Anticommuting sets for the XY model on an infinite decorated chain of three sites per cell

Each site has a spin ½ with Pauli matrices X, Y, Z, and a string is a product of these. H is the sum of h over all shifts of the site numbers by multiples of 3. Enclose the ground-state energy per cell, e₀, for
  (a) h = 4X₁X₂ + 4X₁X₄ + 4X₂X₃ + Y₁Y₂ + Y₁Y₄ + Y₂Y₃
  (b) h = 2X₁X₂ + 3X₁X₄ + X₂X₃ + 3Y₁Y₂ + 2Y₁Y₄ + 2Y₂Y₃
  (c) h = −3X₁X₂ − 3X₁X₄ − 2X₂X₃ − 2Y₁Y₂ − 2Y₁Y₄ − Y₂Y₃

Bounds are rounded outwards (lower ones down, upper ones up). Percentages come from the rounded numbers as printed.

(a) Giving each term its own lowest eigenvalue, e₀ ≥ −15. After averaging the state over shifts, a string and its shifts have the same mean. These terms anticommute:
  X₁X₂ with Y₁Y₄, Y₂Y₃
  X₁X₄ with Y₁Y₂, Y₄Y₅, Y₄Y₇
  X₂X₃ with Y₁Y₂
  Y₁Y₄ with X₄X₅, X₄X₇
A sum Σ aP of mutually anticommuting strings squares to Σ a², so it is at least −√(Σ a²). Splitting the terms into such groups,
  4X₁X₂ + Y₂Y₃ ≥ −√(16 + 1) = −√17
  Y₁Y₂ + 4X₂X₃ ≥ −√(1 + 16) = −√17
  Y₁Y₄ + 4X₄X₇ ≥ −√(1 + 16) = −√17
and e₀ ≥ −3√17 ≥ −12.3694.

For an upper bound, start from the uniform mixture with X₁X₂ = X₂X₃ = X₁X₄ = −1, repeated every three sites. With c = cos θ and s = sin θ, U = exp(iθG/2) has U†PU = cP + i·sPG if P anticommutes with G. Apply U, with all its repeats, for
  G = X₁Z₂Y₃, c₁ = 24/25, s₁ = −7/25
Only products of the fixed strings have nonzero means in the starting state, so ⟨X₁X₂⟩ = −c₁ = −24/25, ⟨X₁X₄⟩ = ⟨X₂X₃⟩ = −1, ⟨Y₁Y₂⟩ = ⟨Y₁Y₄⟩ = 0, ⟨Y₂Y₃⟩ = s₁ = −7/25. This gives ⟨h⟩ = 4·(−24/25) + 4·(−1) + 4·(−1) − 7/25 = −12.12.

Hence −12.3694 ≤ e₀ ≤ −12.12, a gap of 2.1% of the trial energy's depth below the spectrum's mean (at 0). A ring of 12 sites gives −12.197 (uncertified).

(b) Term by term, e₀ ≥ −13. Grouping the terms,
  2X₁X₂ + 2Y₂Y₃ ≥ −√(4 + 4) = −2√2
  3Y₁Y₂ + X₂X₃ ≥ −√(9 + 1) = −√10
  2Y₁Y₄ + 3X₄X₇ ≥ −√(4 + 9) = −√13
and e₀ ≥ −2√2 − √10 − √13 ≥ −9.5963.

Putting a = ⟨P⟩ gives Σ⟨P⟩² ≤ 1 on any such set. These inequalities can be added with weights, even where the sets overlap. The weighted sets
  3 × {X₂X₃, Y₁Y₂}
  5 × {X₁X₂, Y₂Y₃}
  5 × {X₁X₄, Y₁Y₂}
  1 × {X₁X₂, Y₁Y₄}
  4 × {Y₁Y₄, X₄X₇}
add up to 6⟨X₁X₂⟩² + 9⟨X₁X₄⟩² + 3⟨X₂X₃⟩² + 8⟨Y₁Y₂⟩² + 5⟨Y₁Y₄⟩² + 5⟨Y₂Y₃⟩² ≤ 18. By Cauchy–Schwarz, with each squared coupling divided by its coefficient in that sum,
  ⟨h⟩² ≤ 18·(4/6 + 9/9 + 1/3 + 9/8 + 4/5 + 4/5) = 1701/20,
so e₀ ≥ −9.2223.

For an upper bound, start from the uniform mixture with Y₁Y₂ = Y₂Y₃ = Y₁Y₄ = −1, repeated every three sites. Apply U, with all its repeats, in turn for
  G = X₁Z₂Y₃, c₁ = 24/25, s₁ = 7/25
  G = Y₁Z₂X₃, c₂ = 24/25, s₂ = 7/25
Then ⟨X₁X₂⟩ = −s₁ = −7/25, ⟨X₁X₄⟩ = 0, ⟨X₂X₃⟩ = −s₂ = −7/25, ⟨Y₁Y₂⟩ = −c₂ = −24/25, ⟨Y₁Y₄⟩ = −c₁² = −576/625, ⟨Y₂Y₃⟩ = −c₁ = −24/25. This gives ⟨h⟩ = 2·(−7/25) − 7/25 + 3·(−24/25) + 2·(−576/625) + 2·(−24/25) = −7.4832.

Hence −9.2223 ≤ e₀ ≤ −7.4832, a gap of 23% of the trial energy's depth below the spectrum's mean (at 0). A ring of 12 sites gives −8.131.

(c) Term by term, e₀ ≥ −13. Grouping the terms,
  −3X₁X₂ − Y₂Y₃ ≥ −√(9 + 1) = −√10
  −2Y₁Y₂ − 2X₂X₃ ≥ −√(4 + 4) = −2√2
  −2Y₁Y₄ − 3X₄X₇ ≥ −√(4 + 9) = −√13
and e₀ ≥ −2√2 − √10 − √13 ≥ −9.5963.

The weighted sets
  4 × {X₂X₃, Y₁Y₂}
  3 × {X₁X₂, Y₂Y₃}
  2 × {X₁X₄, Y₁Y₂}
  3 × {X₁X₂, Y₁Y₄}
  4 × {Y₁Y₄, X₄X₇}
add up to 6⟨X₁X₂⟩² + 6⟨X₁X₄⟩² + 4⟨X₂X₃⟩² + 6⟨Y₁Y₂⟩² + 7⟨Y₁Y₄⟩² + 3⟨Y₂Y₃⟩² ≤ 16. By Cauchy–Schwarz,
  ⟨h⟩² ≤ 16·(9/6 + 9/6 + 4/4 + 4/6 + 4/7 + 1/3) = 624/7,
so e₀ ≥ −9.4416.

For an upper bound, take the state (unnormalized, with Z = 1 on ↑), repeated every three sites:
  3|↑↑↑⟩ − 4|↑↑↓⟩ − 5|↑↓↑⟩ + 4|↑↓↓⟩ − 4|↓↑↑⟩ + 5|↓↑↓⟩ + 4|↓↓↑⟩ − 3|↓↓↓⟩ on sites 1, 2 and 3, with ⟨X₁⟩ = −32/33, ⟨Y₁⟩ = 0, ⟨X₁X₂⟩ = ⟨X₂X₃⟩ = 32/33, ⟨Y₁Y₂⟩ = ⟨Y₂Y₃⟩ = 8/33
A term's mean is the product of its parts' means in the blocks. This gives ⟨h⟩ = −3·(32/33) − 3·(−32/33)·(−32/33) − 2·(32/33) − 2·(8/33) − 8/33 = −1016/121 ≤ −8.3966.

Hence −9.4416 ≤ e₀ ≤ −8.3966, a gap of 12% of the trial energy's depth below the spectrum's mean (at 0). A ring of 12 sites gives −8.611.